Sharing the kinetic energy among the terms of the potential 2r + 4r² + r⁴

In the continuum in three dimensions, H = −∇² + V(r) (ħ = 1, mass ½), with V(r) = 2r + 4r² + r⁴. Bound the lowest level E for ℓ = 0, ℓ = 4 and ℓ = 6 by splitting H into three one-term problems. Errors, in brackets, are relative to the kinetic energy.

Bounds are rounded outwards (lower ones down, upper ones up), and the scaled levels ε are rounded down. Errors come from the printed numbers.

Give each term a share x of T = −∇². The lowest level of a sum is at least the sum of the lowest levels, which by scaling are 2^(2/3) x^(1/3) ε for 2r, 2√x ε for 4r² and x^(2/3) ε for r⁴. Each ε is the level for coefficients of unit size. It depends on λ, where the centrifugal term is (λ² − ¼)/r². For r², ε = 2 + 2λ. Validated node counts bound ε from below in the other cases. The best shares make ⟨T⟩ equal in the pieces' own ground states. Next, λ²/r² can have its own shares y, so that a piece's kinetic part is proportional to x(−d²/dr² − 1/(4r²)) + yλ²/r², and its own λ is λ√(y/x). The best y make the pieces agree on ⟨1/r²⟩ too. Moments are uncertified, as is a piece's slack, which is its energy in the true state minus its lowest level. Errors are measured from the middle of the true level's interval.

For ℓ = 0, λ = 0.5, and the true level has 8.15637 < E < 8.15638, ⟨T⟩ ≈ 3.99 and ⟨1/r²⟩ ≈ 5.26. With ε = 2.3381, 3 and 3.79967, equal shares give 2.573 + 3.464 + 1.827, or E ≥ 7.86 (7.4%), and ⟨T⟩ ≈ 2.57, 5.20 and 3.65. Shares 0.173, 0.569 and 0.258 give 2.0681 + 4.5259 + 1.5399, or E ≥ 8.133 (0.59%), with ⟨T⟩ ≈ 3.98, 3.98 and 3.98, and ⟨1/r²⟩ ≈ 5.75, 5.30 and 4.80. With both kinds of share:
term | x | y | own λ | ε | level | ⟨1/r²⟩ | share of slack
2r | 0.16 | 0.206 | 0.56734 | 2.41327 | 2.0797 | 5.26 | 37%
4r² | 0.56 | 0.578 | 0.50797 | 3.01594 | 4.5138 | 5.26 | 8%
r⁴ | 0.28 | 0.216 | 0.43916 | 3.61468 | 1.5471 | 5.26 | 55%
This sums to E ≥ 8.140 (0.41%), so y removes 30% of the error. The radial function exp(−½(r/b)²) has ⟨H⟩ ≈ 1.5/b² + 2.25676b + 6b² + 3.75b⁴. At b = 0.613 that is 3.99181 + 1.38339 + 2.25461 + 0.52951, so E ≤ 8.1594 (0.076%). The radial function exp(−½(r/b)^2.1) has ⟨H⟩ ≈ 1.626797/b² + 2.17454b + 5.53872b² + 3.13535b⁴. At b = 0.638 that is 3.99661 + 1.38736 + 2.25450 + 0.51948, so E ≤ 8.1580 (0.041%).

For ℓ = 4, λ = 4.5, and the true level has 30.42598 < E < 30.42599, ⟨T⟩ ≈ 16.5 and ⟨1/r²⟩ ≈ 0.657. With ε = 5.79442, 11 and 19.3012, equal shares give 6.38 + 12.70 + 9.28, or E ≥ 28.3 (13%), and ⟨T⟩ ≈ 6.38, 19.1 and 18.6. Shares 0.0802, 0.445 and 0.4748 give 3.9666 + 14.6758 + 11.7469, or E ≥ 30.389 (0.22%), with ⟨T⟩ ≈ 16.5, 16.5 and 16.5, and ⟨1/r²⟩ ≈ 0.682, 0.666 and 0.643. With both kinds of share:
term | x | y | own λ | ε | level | ⟨1/r²⟩
2r | 0.055 | 0.0863 | 5.6369 | 6.58567 | 3.97564 | 0.657
4r² | 0.39 | 0.4577 | 4.8750 | 11.7499 | 14.67562 | 0.657
r⁴ | 0.555 | 0.456 | 4.0790 | 17.4242 | 11.76743 | 0.656
This sums to E ≥ 30.4186 (0.045%), so y removes 80% of the error. The radial function r⁴ exp(−½(r/b)^2.2) has ⟨H⟩ ≈ 7.070315/b² + 4.05472b + 17.13947b² + 21.39705b⁴. At b = 0.654 that is 16.53040 + 2.65179 + 7.33083 + 3.91440, so E ≤ 30.4275 (0.0092%).

For ℓ = 6, λ = 6.5, and the true level has 42.56949 < E < 42.56950, ⟨T⟩ ≈ 23.7 and ⟨1/r²⟩ ≈ 0.479. With ε = 7.1559, 15 and 28.8151, equal shares give 7.88 + 17.32 + 13.85, or E ≥ 39.0 (15%), and ⟨T⟩ ≈ 7.88, 26.0 and 27.7. Shares 0.064, 0.402 and 0.534 give 4.5437 + 19.0210 + 18.9662, or E ≥ 42.530 (0.17%), with ⟨T⟩ ≈ 23.7, 23.7 and 23.7, and ⟨1/r²⟩ ≈ 0.494, 0.485 and 0.473. With both kinds of share:
term | x | y | own λ | ε | level | ⟨1/r²⟩
2r | 0.042 | 0.0679 | 8.2646 | 8.25691 | 4.55604 | 0.479
4r² | 0.34 | 0.412 | 7.1552 | 16.3104 | 19.02103 | 0.479
r⁴ | 0.618 | 0.5201 | 5.9630 | 26.1695 | 18.98692 | 0.479
This sums to E ≥ 42.5639 (0.024%), so y removes 86% of the error. The radial function r⁶ exp(−½(r/b)^2.2) has ⟨H⟩ ≈ 9.8926/b² + 4.69963b + 22.76993b² + 36.33434b⁴. At b = 0.646 that is 23.70530 + 3.03596 + 9.50226 + 6.32772, so E ≤ 42.5713 (0.0076%).